Densest packings on the sodalite net that avoid given separations

The infinite sodalite net has sites (2,1,0), (1,2,0), (2,0,1), (0,2,1), (1,0,2), (0,1,2), repeated with periods (2,2,2), (2,−2,2) and (−2,2,2), with metric R² = x² + y² + z². Each site has an occupation n = 0 or 1. Pairs fall into symmetry classes, and no two particles may form a pair of an excluded class.

class | R² | example | pairs per site
1 | 2 | (2,1,0) to (1,2,0) | 2
2 | 4 | (2,−1,0) to (2,1,0) | 1
3 | 6 | (1,2,0) to (2,0,1) | 4
4 | 8 | (2,1,0) to (0,1,2) | 2
5 | 10 | (−2,1,0) to (1,2,0) | 4
6 | 12 | (1,2,0) to (−1,0,2) | 4
7 | 14 | (1,2,0) to (−2,0,1) | 8
8 | 16 | (−2,1,0) to (2,1,0), no site at its midpoint | 2

Bound the greatest density θ of this hard-core gas, over all configurations, when the excluded classes are {1, 2, 3, 4, 5}, {1, 2, 3, 4, 5, 6}, {1, 2, 3, 4, 5, 6, 7} or {1, 2, 3, 4, 5, 6, 7, 8}.

An inequality that holds in every state of a small cluster can be averaged over all the cluster's symmetry images. That makes it a linear constraint on θ = ⟨n⟩ in any configuration, periodic or not. Below, a, b, c, … are the values on a cluster's sites, in order, and brackets give the classes of their pairs.

Excluding {1, 2, 3, 4, 5}.
On the pair a (2,1,0), b (1,2,0) [excluded], ⟨(1−a)(1−b)⟩ = 1 − 2θ ≥ 0. Hence θ ≤ 1/2.
On the right triangle a (2,−1,0), b (2,1,0), c (2,0,1) [all pairs excluded], only one particle fits, so 1 − 3θ ≥ 0. Hence θ ≤ 1/3.
On the regular hexagon a (2,1,0), b (1,2,0), c (2,0,1), d (0,2,1), e (1,0,2), f (0,1,2) [all pairs excluded], only one particle fits, so 1 − 6θ ≥ 0. Hence θ ≤ 1/6.
With particles only at (1,2,0), with periods (2,2,2), (2,−2,2), (−2,2,2) (6-site cell, space group I-4m2), θ = 1/6 is attained.

Excluding {1, 2, 3, 4, 5, 6}.
On a (2,0,−1), b (2,−1,0), c (2,1,0), d (1,2,0), e (3,2,0), f (2,0,1), g (1,0,2), k (3,0,2) [all pairs excluded], only one particle fits, so 1 − 8θ ≥ 0. Hence θ ≤ 1/8.
With particles only at (0,3,−2), (−2,0,−1), (1,−2,0), (3,2,0), (0,1,2), (2,0,5), with periods (4,4,4), (4,−4,4), (−4,4,4) (48-site cell, space group I-43d), θ = 1/8 is attained.

Excluding {1, 2, 3, 4, 5, 6, 7}.
On a (2,0,−1), b (0,2,−1), c (2,−1,0), d (2,1,0), e (−1,2,0), f (1,2,0), g (3,2,0), k (2,3,0), l (2,0,1), m (0,2,1), o (0,−1,2), p (−1,0,2), r (1,0,2), s (3,0,2), t (0,1,2), u (0,3,2), v (2,0,3), w (0,2,3), add these lines, whose means follow the arrows:
  −(a + b + c + e + g + k + o + p + s + u + v + w) − 2(d + f + l + m + r + t) → −24θ
Over 43 allowed states the least sum is −2, so 1 − 12θ ≥ 0. Hence θ ≤ 1/12.
With particles only at (2,1,0), with periods (4,0,0), (0,4,0), (0,0,4) (12-site cell, space group P-4m2), θ = 1/12 is attained.

Excluding {1, 2, 3, 4, 5, 6, 7, 8}. The bound θ ≤ 1/12 still holds.
With particles only at (0,3,−2), (0,1,2), with periods (0,4,0), (4,0,4), (4,0,−4) (24-site cell, space group P4₂/nnm), θ = 1/12 is attained.

excluded classes | sites in the largest cluster that the bound uses | upper bound | packing's density | gap relative to that density
{1, 2, 3, 4, 5} | 6 | 1/6 | 1/6 | 0
{1, 2, 3, 4, 5, 6} | 8 | 1/8 | 1/8 | 0
{1, 2, 3, 4, 5, 6, 7} | 18 | 1/12 | 1/12 | 0
{1, 2, 3, 4, 5, 6, 7, 8} | 18 | 1/12 | 1/12 | 0